7 repelling beads joined by 9 springs into a subdivided tetrahedron

Classical beads a to g move in a plane. Each of the springs ab, ag, bc, be, cd, cg, de, ef, fg has the energy r²/2, and each of the 21 pairs of beads adds 1/r³, r being their distance. Springs can cross. Enclose the lowest energy E₀.

Bounds are rounded outwards (lower ones down, upper ones up), the best c down, and energies in other dimensions up. Unless stated otherwise, gaps come from the printed bounds.

For any w > 0, 1/r³ ≥ m(w) − wr²/2 with m = (5/2)(w/3)^(3/5), and equality at w = 3/r⁵. Giving each pair a weight w leaves Σ m(w) plus a quadratic form in the positions, with the matrix Ω = L − L(w), where L is the springs' graph Laplacian and L(w) that of the weights. So Ω ⪰ 0 proves E₀ ≥ Σ m(w).

Equal weights. The degrees are 2, 3, 3, 2, 3, 2, 3, and det(λ − L) = λ(λ − 3)(λ² − 6λ + 7)(λ³ − 9λ² + 23λ − 17). Its lowest nonzero root, 1.3249, must cover the eigenvalue 7w of L(w), so w = 0.1892 (rounded down) and E₀ ≥ 10.00.

Paths. There are 9, 11, 1 pairs at graph distances D = 1, 2, 3. Try w = c/D⁵. By Cauchy–Schwarz a pair's r² is at most D times the sum of r² along a shortest path, so it loads each spring there by c/D⁴, shared equally among such paths. The loads, divided by c, are
be cg: 1 + 3/16 + (1/3)/81 = 1.1916
ef fg: 1 + 3/16 = 1.1875
ab cd: 1 + 2/16 + (2/3)/81 = 1.1332
ag bc de: 1 + 2/16 + (1/3)/81 = 1.1291
Loads up to 1 keep Ω ⪰ 0, so c ≈ 0.8392. The unrounded c gives m ≈ 1.1641, 0.1455, 0.0431 and E₀ ≥ 12.12. Testing Ω directly allows c = 0.9035, for 12.66.

Free weights. E is convex in the Gram matrix of the beads, so its minimum in 6 dimensions is easy to find, and its unrounded distances give the best w, here rounded down.
pairs | D | r | w | m | r in 2D
ab cd | 1 | 1.316 | 0.759 | 1.0960 | 1.27
ag de | 1 | 1.318 | 0.754 | 1.0917 | 1.28
bc | 1 | 1.329 | 0.724 | 1.0654 | 1.10
be cg | 1 | 1.355 | 0.657 | 1.0051 | 1.80
ef fg | 1 | 1.338 | 0.699 | 1.0432 | 1.28
ac bd | 2 | 1.852 | 0.137 | 0.3924 | 2.32
ae dg | 2 | 2.283 | 0.0483 | 0.2099 | 2.53
af df | 2 | 2.150 | 0.0653 | 0.2515 | 2.52
bf cf | 2 | 2.022 | 0.0888 | 0.3025 | 2.44
bg ce | 2 | 1.712 | 0.203 | 0.4968 | 1.30
eg | 2 | 1.953 | 0.105 | 0.3345 | 1.38
ad | 3 | 2.861 | 0.0156 | 0.1065 | 3.42
Ω has the diagonal 0.221, 0.431, 0.431, 0.221, 0.534, 0.294, 0.534, and exact elimination finds only the positive pivots 0.221, 0.168, 0.251, 0.006, 0.004, 0.004. So E₀ ≥ 13.28. Weights of 14 digits (<0.01 s) give 13.29, and with the best of 150 descents in 2D,
13.29 ≤ E₀ ≤ 14.56.

Relative to the upper bound, the gap is 31% with equal weights, 17% with paths, 13% with the best c and 8.7% with free weights. The relaxed optimum spans 3 dimensions (numerically), with Σx² = 5.11, 2.91, 1.77 along its principal axes. The trial has Σx² = 7.42, 4.38. Of the gap, from unrounded values, 1.9% is the quadratic form Ω, and the tangents lose 98.1%, led by the rows of be (36.3%), bg (20.1%) and eg (11.3%). The best energies found in 1D (24.74) and in 3D (13.30) obey the same bound.